Lowest level of an undecomino with attractive walls

· · · A ·
B C D E ·
F G H I J
· · · K ·

In the union of these 11 unit squares, a particle has the energy ∫|∇ψ|² + ∮αψ², so that ∂ψ/∂n + αψ = 0 on the boundary. Here α = −1 on every wall. Bound the lowest eigenvalue λ, in the continuum. How does λ respond to a change of one wall?

Bounds are rounded outwards (lower ones down, upper ones up). Gaps come from the printed bounds.

A constant ψ gives λ ≤ (−1×18)/11 = −18/11. Along a straight run of squares, the energy per unit probability is at least the lowest level of an interval with the same length and end coefficients.

direction | runs | length | α at the ends | level ≥
along x | A, K | 1 | −1, −1 | −2.383
along x | BCDE | 4 | −1, −1 | −1.067
along x | FGHIJ | 5 | −1, −1 | −1.026
along y | AEIK | 4 | −1, −1 | −1.067
along y | BF, CG, DH | 2 | −1, −1 | −1.440
along y | J | 1 | −1, −1 | −2.383

No square's two runs are cheaper than A's, so slicing gives λ ≥ −3.45.

From above, try a piecewise bilinear ψ with these corner values:

 ·  ·  · 15 14  ·
 0  0  1  3  6  ·
 0  0  1  1  5 19
 0  0  1  4  7 19
 ·  ·  · 18 17  ·

Summed over A to K, ∫|∇ψ|² = (622 + 0 + 6 + 16 + 88 + 0 + 6 + 36 + 112 + 1024 + 886)/6 = 466 and ∫ψ² = (3556 + 0 + 12 + 88 + 550 + 0 + 12 + 126 + 706 + 6136 + 5200)/36 = 2731/6. The integral of ψ² is 5248/3 where α = −1. So λ ≤ −7700/2731 ≤ −2.819.

Hersch's method gives each shared edge its own number p, and adds p∫ψ² over that edge to the energy on one side and −p∫ψ² on the other, which changes nothing in total. Each square then separates into intervals with these Robin coefficients at their ends (α at walls), and λ is at least the lowest square's level. The table gives each interval's two coefficients and its ground state, with rounded constants and coordinates measured within the square, and adds up the exact levels, each rounded down.

square | x ends: ground state | y ends: ground state | level ≥
A | (−1, −1): cosh(1.54x − 0.77) | (1.25, −1): sinh(0.963y + 1.0) | −2.383 − 0.928 = −3.311
B | (−1, −0.52): cosh(1.35(1−x) − 0.41) | (−0.06, −1): cosh(1.22y − 0.049) | −1.832 − 1.477 = −3.309
C | (0.52, −1.24): cosh(1.32x + 0.42) | (−0.19, −1): cosh(1.25y − 0.15) | −1.741 − 1.565 = −3.306
D | (1.24, −1.27): cosh(1.27x + 2.2) | (−0.35, −1): cosh(1.30y − 0.28) | −1.620 − 1.685 = −3.305
E | (1.27, −1): sinh(0.960x + 0.99) | (−0.59, −1.25): cosh(1.54y − 0.40) | −0.922 − 2.367 = −3.289
F | (−1, −0.59): cosh(1.38(1−x) − 0.46) | (−1, 0.06): cosh(1.18(1−y) + 0.051) | −1.898 − 1.404 = −3.302
G | (0.59, −1.33): cosh(1.40x + 0.45) | (−1, 0.19): cosh(1.15(1−y) + 0.17) | −1.954 − 1.332 = −3.286
H | (1.33, −1.42): cosh(1.43x + 1.7) | (−1, 0.35): cosh(1.12(1−y) + 0.32) | −2.033 − 1.251 = −3.284
I | (1.42, −1.25): sinh(1.24x + 1.3) | (−1.25, 0.59): cosh(1.32(1−y) + 0.48) | −1.527 − 1.743 = −3.270
J | (1.25, −1): sinh(0.963x + 1.0) | (−1, −1): cosh(1.54y − 0.77) | −0.928 − 2.383 = −3.311
K | (−1, −1): cosh(1.54x − 0.77) | (−1, 1.25): sinh(0.963(1−y) + 1.0) | −2.383 − 0.928 = −3.311

Hence λ ≥ −3.311, set by A, J and K. Subdividing tightens this. Each row below uses the optimal p on its grid for the lower bound, and Rayleigh–Ritz with piecewise biquadratic functions for the upper one. Graded parts grow as 1:3:5:… from both ends.

parts per side | numbers p | functions | lower | upper | gap/(−upper) | time
1 | 13 | 63 | −3.308 | −3.254 | 1.7% | 8 ms
2 equal | 70 | 213 | −3.281 | −3.261 | 0.61% | 20 ms
4 graded | 316 | 777 | −3.2697 | −3.2644 | 0.16% | 30 ms
8 graded | 1336 | 2961 | −3.2664 | −3.2649 | 0.046% | 0.1 s
16 graded | 5488 | 11553 | −3.26539 | −3.26502 | 0.011% | 0.5 s

With a single wall changed, the same two methods give these enclosures of λ, for seven of the twelve walls.

wall | α | lower | upper
left of K | −1 → 0 | −3.208 | −3.207
right of K | −1 → 0 | −3.205 | −3.204
bottom of K | −1 → 0 | −3.206 | −3.205
left of BF | −1 → 0 | −3.266 | −3.264
right of AE | −1 → 0 | −3.234 | −3.232
right of J | −1 → 0 | −3.195 | −3.193
top of A | −1 → 0 | −3.245 | −3.243